Casimir bounds for Fe₁₆ as an octagonal prism

All 16 sites are Fe³⁺ (s = 5/2). H = Σ J Sᵢ·Sⱼ over 24 bonds (model values, cm⁻¹):
J = 60 on 1–9, 2–10, 3–11, 4–12, 5–13, 6–14, 7–15, 8–16
J = 40 on 1–2, 1–8, 2–3, 3–4, 4–5, 5–6, 6–7, 7–8, 9–10, 9–16, 10–11, 11–12, 12–13, 13–14, 14–15, 15–16
Bound E₀, the lowest of its 2.8×10¹² energies, by splitting H into solvable pieces.

Bounds, including those in the coupled state's steps, are rounded outwards (lower ones down, upper ones up). Gaps, the slack and its shares come from the printed numbers.

If H is a sum of pieces, E₀ is at least the sum of their lowest eigenvalues. S(A) sums the spins on the sites A, so S(A)² = Σ s(s+1) + 2Σ Sᵢ·Sⱼ. Two such spins of sizes a and b, coupled to c (written a ⊗ b → c), have S(A)·S(B) = [c(c+1) − a(a+1) − b(b+1)]/2. Images are under the 32 symmetries generated by (2 8)(3 7)(4 6)(10 16)(11 15)(12 14), (1 2 3 4 5 6 7 8)(9 10 11 12 13 14 15 16) and (1 9)(2 10)(3 11)(4 12)(5 13)(6 14)(7 15)(8 16).

Minimizing each bond, E₀ ≥ −16×40×(5/2)×(5/2 + 1) − 8×60×(5/2)×(5/2 + 1) = −9800. That would need S₁·S(2,8,9) = −3×8.75 = −26.25, below its minimum −21.25.

A star is a site with some of its neighbours. A linear program shares the couplings among stars:
  10 S₁·S(2,8,9) ≥ −10×(5/2)×(15/2 + 1) = −212.5 [16 images]
  10 S₁·S(2,9) ≥ −10×(5/2)×(5 + 1) = −150 [32 images]
Pairs in several pieces get their full J: 4×10 = 40 on 1–2; 6×10 = 60 on 1–9 (and pairs equivalent by symmetry). So E₀ ≥ −16×212.5 − 32×150 = −8200. Bicliques such as S(1,10)·S(2,9) gain nothing.

Any state's mean energy bounds E₀ from above. A collinear state with 2, 4, 6, 8, 9, 11, 13, 15 down satisfies every bond and gives −8×375 − 16×250 = −7000. In a coupled state Sᵢ acts as gᵢS(A) (projection theorem), with g = 1 at first. Joining A to B adds the energy K times the product S(A)·S(B), where K = Σ J gᵢgⱼ over the bonds between them:
  Align S(1,3,10,16) to 10: g = 1/4.
  Align S(2,9) to 5: g = 1/2.
  Align S(4,11) to 5: g = 1/2.
  Align S(5,12) to 5: g = 1/2.
  Align S(6,8,15) to 15/2: g = 1/3.
  S(6,8,15) with S₇, 15/2 ⊗ 5/2 → 5: product (30 − 63.75 − 8.75)/2 = −21.25, K = 2×40×(1/3) + 60×(1/3) = 140/3, energy −2975/3; g scales by (63.75 − 21.25)/30 = 17/12 and −5/12.
  S(6,7,8,15) with S₁₃, 5 ⊗ 5/2 → 15/2: product (63.75 − 30 − 8.75)/2 = 12.5, K = 0, energy 0; g scales by (30 + 12.5)/63.75 = 2/3 and 1/3.
  S(6,7,8,13,15) with S₁₄, 15/2 ⊗ 5/2 → 5: product (30 − 63.75 − 8.75)/2 = −21.25, K = 60×(17/54) + 40×(1/3) + 40×(17/54) = 1210/27, energy −51425/54; g scales by (63.75 − 21.25)/30 = 17/12 and −5/12.
  S(4,11) with S(6,7,8,13,14,15), 5 ⊗ 5 → 10: product (110 − 30 − 30)/2 = 25, K = 0, energy 0; g scales by 1/2 and 1/2.
  S(4,6,7,8,11,13,14,15) with S(5,12), 10 ⊗ 5 → 5: product (30 − 110 − 30)/2 = −55, K = 2×40×(1/4)×(1/2) + 60×(1/4)×(1/2) + 40×(289/1296)×(1/2) + 60×(17/72)×(1/2) + 40×(17/72)×(1/2) = 2735/81, energy < −1857.09; g scales by (110 − 55)/30 = 11/6 and −5/6.
  S(2,9) with S(4…8,11…15), 5 ⊗ 5 → 10: product (110 − 30 − 30)/2 = 25, K = 0, energy 0; g scales by 1/2 and 1/2.
  S(1,3,10,16) with S(2,4…9,11…15), 10 ⊗ 10 → 0: product (0 − 110 − 110)/2 = −110, K = 4×40×(1/4)×(1/4) + 2×40×(3179/15552)×(1/4) + 2×60×(1/4)×(1/4) + 2×40×(11/48)×(1/4) + 60×(11/48)×(1/4) + 60×(3179/15552)×(1/4) > 32.67521, energy < −3594.27.
So E₀ ≤ −2975/3 − 51425/54 − 1857.09 − 3594.27 < −7395.3, with S = 0.

method | certified E₀ | relative gap to −7751.7
24 bonds | ≥ −9800.0 | 26%
+ 64 stars | ≥ −8200.0 | 5.8%
+ 8 bicliques | ≥ −8200.0 | 5.8%
+ mixtures of S(A)², S(B)², S(A)·S(B) on pairs, ≤ 6 connected sites, stars or bicliques (<0.1 s) | ≥ −8200.0 | 5.8%
SDP, ⟨O†O⟩ ≥ 0 for O linear in the spins (9 moments, <0.1 s) | ≥ −9800.1 | 26%
SDP, O quadratic (296 moments, 0.6 s) | ≥ −7766.7 | 0.19%
collinear | ≤ −7000.0 | 9.7%
coupled | ≤ −7395.3 | 4.6%
matrix-product state (80 multiplets kept, S = 0, 4 s) | ≤ −7751.7 | 0

Uncertified ⟨Sᵢ·Sⱼ⟩, averaged over images, in the matrix-product state (coupled state in brackets): −6.67 (−6.60) on 1–2, −7.26 (−6.60) on 1–9. The last split's slack, −7751.7 + 8200 = 448.3, divides among its pieces by how far their means in that state (from unrounded correlations) exceed their minima:
piece | mean | minimum | share with images
10 S₁·S(2,9) | −139.27 | −150 | 77%
10 S₁·S(2,8,9) | −206.0 | −212.5 | 23%